Vibrational levels v = 0 to 6 of ²⁸Si⁷⁵As

The ²Σ⁺ state of ²⁸Si⁷⁵As, not rotating and with electron spin ignored, is modelled in cm⁻¹ on the whole line by

H = −1.862 d²/dx² + V, V = 38110y² + 100y³ − 600y⁴ + 200y⁵ + 1900y⁶, y = 1 − e⁻ˣ < 1.

Here x = 1.5(r − 2.105) for a bond length r in Å, and the reduced mass 20.37 u gives the kinetic coefficient K = 1.862. V was fitted to CCSD(T)/def2-TZVPP energies from 1.88 to 2.37 Å (rms error 0.3 cm⁻¹ about its unrounded minimum) and made to keep a single well outside that range; the rounded numbers define H.

Enclose the eigenvalues E₀ < … < E₆. Could a single Morse curve have these 7 levels? All claims are about this model, not about experiment.

Bounds, including derived ones and any figure marked "at least", are rounded outwards (lower ones down, upper ones up). Unless stated otherwise, widths and differences come from the printed numbers.

A lower bound on E₆ from a trial function needs one on E₇ first. The Morse curve M = 38000y² lies under V, since V − M ≈ 110y² + 100y³ − 600y⁴ + 200y⁵ + 1900y⁶ is never negative for y ≤ 1 (Sturm's theorem). Its levels, 532(v + ½) − 1.862(v + ½)², are lower bounds by the min–max principle: E₀ ≥ 265.5, E₁ ≥ 793.8, E₂ ≥ 1318.3, E₃ ≥ 1839.1, E₄ ≥ 2356.2, E₅ ≥ 2869.6, E₆ ≥ 3379.3 and E₇ ≥ 3885.2.

As trial functions take φ_v = exp(−(142.512 − v)x − 143e⁻ˣ) L_v^(285.024 − 2v)(286e⁻ˣ), with L a Laguerre polynomial. They are the eigenfunctions of a Morse curve close to 38076(y + 8.39×10⁻⁵)², and their mean energies ε and variances σ² are rational. Kato's inequalities, ε − σ²/(β − ε) ≤ E_v ≤ ε + σ²/(ε − α) for E_(v−1) ≤ α < ε < β ≤ E_(v+1), pass each level's best bound so far to its neighbour. Going down, the first step is 3383.281941 − 0.55012/(3885.2 − 3383.281941) for E₆. Going up from E₀ ≤ 265.89987, the first step is 794.879821 + 0.2390/528.979951 for E₁.

v | ε | σ² | lower | upper
0 | 265.899861 | 0.1119 | 265.89964 | 265.89987
1 | 794.879821 | 0.2390 | 794.87936 | 794.88028
2 | 1320.079045 | 0.2673 | 1320.07853 | 1320.07956
3 | 1841.508366 | 0.2443 | 1841.50789 | 1841.50884
4 | 2359.178397 | 0.2343 | 2359.17794 | 2359.17885
5 | 2873.099531 | 0.3107 | 2873.09892 | 2873.10014
6 | 3383.281941 | 0.55012 | 3383.28084 | 3383.28302

Lehmann's method uses all functions at once: if (H − λ)(H − 3885.2) is negative on a j-dimensional space, at least j levels lie between λ and 3885.2, and as at most 7 lie below that, E_(7−j) > λ. Take exp(−(136.512 + k)x − 143e⁻ˣ) for k = 0, …, N − 1, which span φ₀ to φ₆ at N = 7. With Ritz values from above, the widths for some of the levels, in parts per million of the fundamental (529.0 cm⁻¹), are as follows. The first row is the table above, and the others are taken before rounding. Only the first row's time includes optimizing the exponents.

functions | E₀ | E₁ | E₃ | E₄ | E₅ | E₆ | time
one each | 0.43 | 1.7 | 1.8 | 1.7 | 2.3 | 4.1 | 800 ms
N = 7 | <0.001 | <0.001 | 0.050 | 0.19 | 0.49 | 1.8 | 10 ms
N = 11 | <0.001 | <0.001 | <0.001 | <0.001 | 0.0037 | 0.015 | 9 ms
N = 15 | <0.001 | <0.001 | <0.001 | <0.001 | <0.001 | <0.001 | 20 ms

For v = 2, 3 and 4, ε is provably below E_v (by up to 4.4×10⁻⁵), so the mean alone would have been a false upper bound. The best of these enclosures for ²⁸Si⁷⁵As, rounded outwards, are:

v | E_v | E_v − 2E_(v−1) + E_(v−2)
0 | [265.89967, 265.89968] | –
1 | [794.87975, 794.87976] | –
2 | [1320.07906, 1320.07907] | [−3.78079, −3.78075]
3 | [1841.50841, 1841.50842] | [−3.76998, −3.76994]
4 | [2359.17840, 2359.17841] | [−3.75938, −3.75934]
5 | [2873.09941, 2873.09942] | [−3.74900, −3.74896]
6 | [3383.28162, 3383.28163] | [−3.73882, −3.73878]

A Morse spectrum has equal second differences, so these levels are not one. Extrapolating it from the lowest three gives 15E₂ − 24E₁ + 10E₀ for v = 6. That lies in [3383.06836, 3383.06885], and is too low by at least 0.21 cm⁻¹.

Gaps and ratios use the printed bounds unless stated. Intermediate decimals and uncertified values are each rounded from full precision.